Order of two Bloch levels at X in a simple cubic lattice with space group P4̄3m

A particle in the infinite continuum has H = −∇² + V, with

V = −2 C₁ + 1.5 C₂
C₁ = sin x sin y sin z
C₂ = sin 2x sin y sin z + cyclic

Lengths are in units of a/2π and energies of (2πħ/a)²/2m, for a cube of side a. Reciprocal vectors G = (h, j, l) have integer entries, and |G|² = h² + j² + l².

At Bloch vector k = (1/2, 0, 0), sector A is even under (x, y, z) → (x, −z, −y), and odd under (−x, −y, z). Sector B is even under (x, −z, −y) and (−x, −y, z). Bound their lowest levels, E_A and E_B, and Δ = E_B − E_A. “+ cyclic” adds the two images, under x → y → z → x, of all the terms before it in its sum.

Bounds are rounded outwards (lower ones down, upper ones up), and each term in a sum's upper bound is rounded up. Percentages, and bounds on Δ for this V, come from the printed numbers.

Term by term V ≥ −(2×1 + 1.5×3) = −6.5, and subdividing the cell proves V ≥ v = −4.33.

Sector A has symmetrized waves of kinetic energy 0.25, 1.25, 2.25, …, of which six are needed.

function | kinetic energy t | mean square
f₁ = sin(x/2) | 0.25 | 1/2
f₂ = cos(x/2) sin y sin z | 2.25 | 1/8
f₃ = cos(3x/2) sin y sin z | 4.25 | 1/8
f₄ = cos(x/2) sin 2y sin z + cos(x/2) sin y sin 2z | 5.25 | 1/4
f₅ = cos(3x/2) sin 2y sin z + cos(3x/2) sin y sin 2z | 7.25 | 1/4
f₆ = cos(5x/2) sin y sin z | 8.25 | 1/8

C₁f₁ = (1/2) f₂ − (1/2) f₃
C₂f₁ = (1/2) f₃ + (1/2) f₄ − (1/2) f₅ − (1/2) f₆
Vf₁ = −f₂ + 1.75 f₃ + 0.75 f₄ − 0.75 f₅ − 0.75 f₆

So f₁ has energy θ = 0.25, and squared couplings (after normalization) w₂ = 1²/4 = 0.25, w₃ = 1.75²/4 = 0.765625, w₄ = 0.75²/2 = 0.28125, w₅ = 0.75²/2 = 0.28125 and w₆ = 0.75²/4 = 0.140625. Orthogonal to f₁, H ≥ t + v ≥ 1.25 − 4.33 = −3.08. By the Schur complement, any E below −3.08 with Σ w/(t + v − E) ≤ θ − E is a lower bound. At E = −3.09 the sum is 0.25/1.01 + 0.765625/3.01 + 0.28125/4.01 + 0.28125/6.01 + 0.140625/7.01 ≤ 0.248 + 0.255 + 0.071 + 0.047 + 0.021 = 0.642, and θ − E = 3.34, so E_A ≥ −3.09. Temple's inequality gives nothing from f₁, since −3.08, the bound on the sector's second level, doesn't exceed θ. V averages 0 in f₃, so f₁ + u f₃ has energy (0.25 + 0.875 u + 1.0625 u²)/(1 + 0.25 u²), and u = −0.42 gives E_A ≤ 0.07.

Sector B starts at t = 0.25, 1.25, 2.25, …, of which six are needed.

function | t | mean square
g₁ = cos(x/2) | 0.25 | 1/2
g₂ = sin(x/2) sin y sin z | 2.25 | 1/8
g₃ = sin(3x/2) sin y sin z | 4.25 | 1/8
g₄ = sin(x/2) sin 2y sin z + sin(x/2) sin y sin 2z | 5.25 | 1/4
g₅ = sin(3x/2) sin 2y sin z + sin(3x/2) sin y sin 2z | 7.25 | 1/4
g₆ = sin(5x/2) sin y sin z | 8.25 | 1/8

C₁g₁ = (1/2) g₂ + (1/2) g₃
C₂g₁ = (1/2) g₃ + (1/2) g₄ + (1/2) g₅ + (1/2) g₆
Vg₁ = −g₂ − 0.25 g₃ + 0.75 g₄ + 0.75 g₅ + 0.75 g₆

Here θ = 0.25, and w₂ = 1²/4 = 0.25, w₃ = 0.25²/4 = 0.015625, w₄ = 0.75²/2 = 0.28125, w₅ = 0.75²/2 = 0.28125 and w₆ = 0.75²/4 = 0.140625. E must stay below 1.25 − 4.33 = −3.08. At E = −3.09 the sum is 0.25/1.01 + 0.015625/3.01 + 0.28125/4.01 + 0.28125/6.01 + 0.140625/7.01 ≤ 0.248 + 0.006 + 0.071 + 0.047 + 0.021 = 0.393, and θ − E = 3.34, so E_B ≥ −3.09. Temple fails, as −3.08 ≤ θ. V averages 0 in g₂, so g₁ + u g₂ has energy (0.25 − 0.5 u + 0.5625 u²)/(1 + 0.25 u²), and u = 0.47 gives E_B ≤ 0.14.

So far −3.16 ≤ Δ ≤ 3.23, which leaves the order open. Now let P project on a sector's n functions of least kinetic energy, listed above or not. Ritz's upper bound ignores the rest. Schur's lower bound keeps the couplings to them, but lowers V to −4.33 among them. Aronszajn's lowers W = V + 4.33 ≥ 0 to WP(PWP)⁻¹PW, and also bounds the second level, which Temple's inequality needs.

sector | n | Ritz (upper) | Schur | Aronszajn | Temple | (upper − best lower)/splitting | time
A | 1 | 0.25 | −3.09 | −3.09 | no bound | 2275% | 3 ms
A | 5 | 0.13 | −1.16 | −1.10 | no bound | 838% | 4 ms
A | 11 | −0.14 | −0.37 | −0.34 | −0.89 | 136% | 4 ms
A | 26 | −0.245 | −0.263 | −0.262 | −0.382 | 12% | 5 ms
A | 64 | −0.25732 | −0.25785 | −0.25783 | −0.26540 | 0.35% | 12 ms
A | 143 | −0.2577582 | −0.2577611 | −0.2577611 | −0.2578424 | 0.0020% | 43 ms
B | 1 | 0.25 | −3.09 | −3.09 | no bound | 2275% | 3 ms
B | 5 | 0.11 | −1.15 | −1.10 | no bound | 824% | 4 ms
B | 11 | 0.01 | −0.25 | −0.21 | −1.06 | 150% | 4 ms
B | 26 | −0.094 | −0.119 | −0.117 | −0.292 | 16% | 6 ms
B | 64 | −0.11042 | −0.11103 | −0.11101 | −0.12204 | 0.40% | 13 ms
B | 143 | −0.1109231 | −0.1109258 | −0.1109258 | −0.1110190 | 0.0018% | 42 ms

Hence 0.1468324 ≤ Δ ≤ 0.1468380, and A is lower. Among all the levels at this k (uncertified), E_A is band 1 and E_B is band 2.

First-order perturbation theory gives Δ = 0, missing the splitting. Second order gives 0.25 − 0.25/2 − 0.765625/4 − 0.28125/5 − 0.28125/7 − 0.140625/8 ≈ −0.180 for A, which is provably too high, by about 53% of |Δ|. For B it gives 0.25 − 0.25/2 − 0.015625/4 − 0.28125/5 − 0.28125/7 − 0.140625/8 ≈ 0.007, which is provably too high, by about 80% of |Δ|.

With λV in place of V, the two unrounded second-order sums predict Δ ≈ 0.1875 λ².

λ | predicted | certified Δ
−1 | 0.188 | [0.146, 0.147]
0.25 | 0.0117 | [0.0117, 0.0118]
0.5 | 0.0469 | [0.0463, 0.0464]
1 | 0.188 | [0.146, 0.147]
2 | 0.750 | [0.111, 0.112]
4 | 3.00 | [0.0188, 0.0189]